Casimir bounds for Mn₁₂ as an open chain of 12

All 12 sites are Mn³⁺ (s = 2). H = Σ J Sᵢ·Sⱼ over 11 bonds (model values, cm⁻¹):
J = 20 on 3–4, 4–5, 6–7, 8–9, 9–10
J = 4 on 1–2, 2–3, 5–6, 7–8, 10–11, 11–12
Bound E₀, the lowest of its 2.4×10⁸ energies, by splitting H into solvable pieces.

Bounds are rounded outwards (lower ones down, upper ones up). Gaps, the slack and its shares come from the printed numbers.

If H is a sum of pieces, E₀ is at least the sum of their lowest eigenvalues. S(A) sums the spins on the sites A, so S(A)² = Σ s(s+1) + 2Σ Sᵢ·Sⱼ. Two such spins of sizes a and b, coupled to c (written a ⊗ b → c), have S(A)·S(B) = [c(c+1) − a(a+1) − b(b+1)]/2. Images are under (1 12)(2 11)(3 10)(4 9)(5 8)(6 7).

Minimizing each bond, E₀ ≥ −6×4×2×(2 + 1) − 5×20×2×(2 + 1) = −744. That would need S₂·S(1,3) = −2×6 = −12, below its minimum −10.

A star is a site with some of its neighbours. A linear program shares the couplings among stars:
  4 S₂·S(1,3) ≥ −4×2×(4 + 1) = −40; likewise S₁₁·S(10,12)
  20 S₄·S(3,5) ≥ −20×2×(4 + 1) = −200; likewise S₉·S(8,10)
  4 S₆·S(5,7) ≥ −4×2×(4 + 1) = −40; likewise S₇·S(6,8)
  12 S₆·S₇ ≥ −12×2×(2 + 1) = −72
Pairs in several pieces get their full J: 12 + 2×4 = 20 on 6–7 (and pairs equivalent by symmetry). So E₀ ≥ −2×40 − 2×200 − 2×40 − 72 = −632.

Any state's mean energy bounds E₀ from above. A collinear state with 2, 4, 6, 8, 10, 12 down satisfies every bond and gives −5×80 − 6×16 = −496. In a coupled state Sᵢ acts as gᵢS(A) (projection theorem), with g = 1 at first. Joining A to B adds the energy K times the product S(A)·S(B), where K = Σ J gᵢgⱼ over the bonds between them:
  Align S(3,5) to 4: g = 1/2.
  Align S(8,10) to 4: g = 1/2.
  S(8,10) with S₉, 4 ⊗ 2 → 2: product (6 − 20 − 6)/2 = −10, K = 2×20×(1/2) = 20, energy −200; g scales by (20 − 10)/6 = 5/3 and −2/3.
  S(8,9,10) with S₁₂, 2 ⊗ 2 → 4: product (20 − 6 − 6)/2 = 4, K = 0, energy 0; g scales by 1/2 and 1/2.
  S(3,5) with S₄, 4 ⊗ 2 → 2: product (6 − 20 − 6)/2 = −10, K = 2×20×(1/2) = 20, energy −200; g scales by (20 − 10)/6 = 5/3 and −2/3.
  S(8,9,10,12) with S₁₁, 4 ⊗ 2 → 2: product (6 − 20 − 6)/2 = −10, K = 4×(5/12) + 4×(1/2) = 11/3, energy −110/3; g scales by (20 − 10)/6 = 5/3 and −2/3.
  S₆ with S(8…12), 2 ⊗ 2 → 4: product (20 − 6 − 6)/2 = 4, K = 0, energy 0; g scales by 1/2 and 1/2.
  S₁ with S(3,4,5), 2 ⊗ 2 → 4: product (20 − 6 − 6)/2 = 4, K = 0, energy 0; g scales by 1/2 and 1/2.
  S(6,8…12) with S₇, 4 ⊗ 2 → 2: product (6 − 20 − 6)/2 = −10, K = 20×(1/2) + 4×(25/72) = 205/18, energy −1025/9; g scales by (20 − 10)/6 = 5/3 and −2/3.
  S(1,3,4,5) with S₂, 4 ⊗ 2 → 2: product (6 − 20 − 6)/2 = −10, K = 4×(1/2) + 4×(5/12) = 11/3, energy −110/3; g scales by (20 − 10)/6 = 5/3 and −2/3.
  S(1…5) with S(6…12), 2 ⊗ 2 → 0: product (0 − 6 − 6)/2 = −6, K = 4×(25/36)×(5/6) = 125/54, energy −125/9.
So E₀ ≤ −2×200 − 2×110/3 − 1025/9 − 125/9 = −5410/9, with S = 0.

method | certified E₀ | relative gap to −612.41
11 bonds | ≥ −744.00 | 21%
+ 10 stars | ≥ −632.00 | 3.2%
+ mixtures of S(A)², S(B)², S(A)·S(B) on pairs, ≤ 6 connected sites, stars or bicliques (<0.1 s) | ≥ −632.00 | 3.2%
SDP, ⟨O†O⟩ ≥ 0 for O linear in the spins (36 moments, <0.1 s) | ≥ −744.01 | 21%
SDP, O quadratic (1167 moments, 1 s) | ≥ −613.69 | 0.21%
collinear | ≤ −496.00 | 19%
coupled | ≤ −601.11 | 1.8%
matrix-product state (80 multiplets kept, S = 0, 1 s) | ≤ −612.41 | 0

Uncertified ⟨Sᵢ·Sⱼ⟩, averaged over images, in the matrix-product state (coupled state in brackets): −5.25 (−5.00) on 1–2, −4.20 (−4.17) on 2–3, −4.95 (−5.00) on 3–4, −4.99 (−5.00) on 4–5, −3.44 (−3.47) on 5–6, −5.57 (−5.00) on 6–7. The last split's slack, −612.41 + 632 = 19.59, divides among its pieces by how far their means in that state (from unrounded correlations) exceed their minima:
piece | mean | minimum | share with images
4 S₆·S(5,7) | −36.06 | −40 | 40%
12 S₆·S₇ | −66.9 | −72 | 26%
4 S₂·S(1,3) | −37.8 | −40 | 22%
20 S₄·S(3,5) | −198.9 | −200 | 11%
Rounding makes the shares total 99%.